Zero-point energy of ¹²⁰Sn¹⁹F⁺ from local energies

The ¹Σ⁺ state of ¹²⁰Sn¹⁹F⁺, not rotating, is modelled in cm⁻¹ on the whole line by

H = −2.971 d²/dx² + V, V = 41510y² − 400y³ + 3900y⁴, y = 1 − e⁻ˣ < 1.

Here x = 1.7(r − 1.871) for a bond length r in Å, and the reduced mass 16.4 u gives the kinetic coefficient K = 2.971. V was fitted to CCSD(T)/def2-TZVPP energies from 1.69 to 2.19 Å (rms error 2 cm⁻¹ about its unrounded minimum) and made to keep a single well outside that range; the rounded numbers define H.

Enclose the lowest eigenvalue E₀, and test the spectroscopic formulas for ¹²⁰Sn¹⁹F⁺ against it. All claims are about this model, not about experiment.

Bounds, including any figure marked "at least", are rounded outwards (lower ones down, upper ones up). Slacks and percentages come from the printed numbers.

Expanding, V = 41510(x² − 1.01x³ + 0.6917x⁴ + …). Perturbation theory then gives levels Y₀₀ + ωₑ(v + ½) − ωₑxₑ(v + ½)², with ωₑ = 2√(2.971·41510) = 702.356633, ωₑxₑ = 2.595758 and Dunham's constant Y₀₀ = 0.108194.

A Morse curve D(y − η)² has levels (2v + 1)√(KD)(1 − η) − K(v + ½)². With D = 41530 and η = 2×10⁻⁵, V minus that curve is about −1.661×10⁻⁵ + 1.661y − 20y² − 400y³ + 3900y⁴, which is at least −0.064 (lowest at y = −0.042). So

E₀ ≥ √(2.971·41530)·0.99998 − 2.971/4 − 0.064 ≥ 350.44.

For A = d/dx + W(y), H = K A†A + U with U = V − KW² + K(1 − y)dW/dy, so E₀ ≥ min U. A linear W repeats the Morse comparison. A term wy² in W would cancel the −400y³ at w ≈ −0.569, and keeps U bounded below for |w| < √(3900/2.971) = 36.2. Take

W = −0.5048 + 118.25y − 0.57y²,
U ≈ 350.564 − 0.01426y − 32y² + 0.5057y³ + 3899y⁴.

U has minima 350.499 at y = −0.064 and 350.497 at y = 0.064, so E₀ ≥ 350.49. That removes 25% of the Morse bound's slack. It is still 0.15 under the best upper bound below, 350.6366600. In an uncertified grid solution the discarded K⟨A†A⟩ accounts for 0.00016 cm⁻¹, and the rest is the mean of U above the bound.

From above, take φ = exp(−117.79x − 118.3e⁻ˣ). Integrating by parts, 236.6⟨yⁿ⁺¹⟩ = (1.02 − n)⟨yⁿ⟩ + n⟨yⁿ⁻¹⟩, so ⟨y⟩ = 0.004311, ⟨y²⟩ = 0.00422690711, ⟨y³⟩ = 1.893×10⁻⁵ and ⟨y⁴⟩ = 5.34372×10⁻⁵. The kinetic energy is 2.971·117.79/2, and

E₀ ≤ ⟨H⟩ ≈ 174.977045 + 175.458914 − 0.007574 + 0.208405, at most 350.63680.

The local energy Hφ/φ ≈ 350.697 + 7.029y − 68.82y² − 400y³ + 3900y⁴ has variance σ² = 0.29898. Also V ≥ 41600y² − 2, which puts E₁ above 1045. Temple's inequality, E₀ ≥ ⟨H⟩ − σ²/(E₁ − ⟨H⟩), then lowers ⟨H⟩ by 0.29898/(1045 − 350.63680) ≈ 0.000431, to E₀ ≥ 350.63635.

Now multiply φ by a polynomial F(y). Any positive ψ gives Barta's bound E₀ ≥ min Hψ/ψ, which is the factorization with W = −ψ′/ψ; a linear program chooses F for it. Temple's bound uses the F of lowest energy (Ritz's). Each slack is the distance below 350.6366600, relative to the anharmonic shift |E₀ − ωₑ/2| = 0.542.

degree ≤ | Barta | slack | Temple | slack | Ritz (upper) | time
0 | 350.05 | 108% | 350.63635 | 0.057% | 350.63680 | 200 ms
2 | 350.44 | 36% | 350.63641 | 0.046% | 350.636744 | 400 ms
4 | 350.50 | 25% | 350.6366576 | 0.00044% | 350.6366606 | 400 ms
6 | 350.6334 | 0.60% | 350.6366599 | 1.8×10⁻⁵% | 350.6366600 | 700 ms
8 | 350.63654 | 0.022% | 350.6366599 | 1.8×10⁻⁵% | 350.6366600 | 1.5 s

Barta's certificate for degree ≤ 4 is F = 1 − 0.005y + 0.022y² + 0.22y³ + 0.06y⁴. Its local energy dips to 350.509 at y = −0.065 and 350.507 at y = 0.061, while φ has an rms width of 0.065 in y. Sturm's theorem shows that neither F nor (H − 350.5)(Fφ)/φ has a root with y ≤ 1.

Barta's bound passes Temple's for φ alone at degree 8. For ¹²⁰Sn¹⁹F⁺ the best enclosure is 350.6366599 ≤ E₀ ≤ 350.6366600 cm⁻¹. Hence ωₑ/2 = 351.178 is too high by at least 0.54, ωₑ/2 − ωₑxₑ/4 = 350.529 is too low by at least 0.10 and ωₑ/2 − ωₑxₑ/4 + Y₀₀ = 350.637571 is too high by at least 0.00091.

Gaps and ratios use the printed bounds unless stated. Intermediate decimals and uncertified values are each rounded from full precision. The final lower bound is the table's at degree 6, and the worked certificates are lower rungs.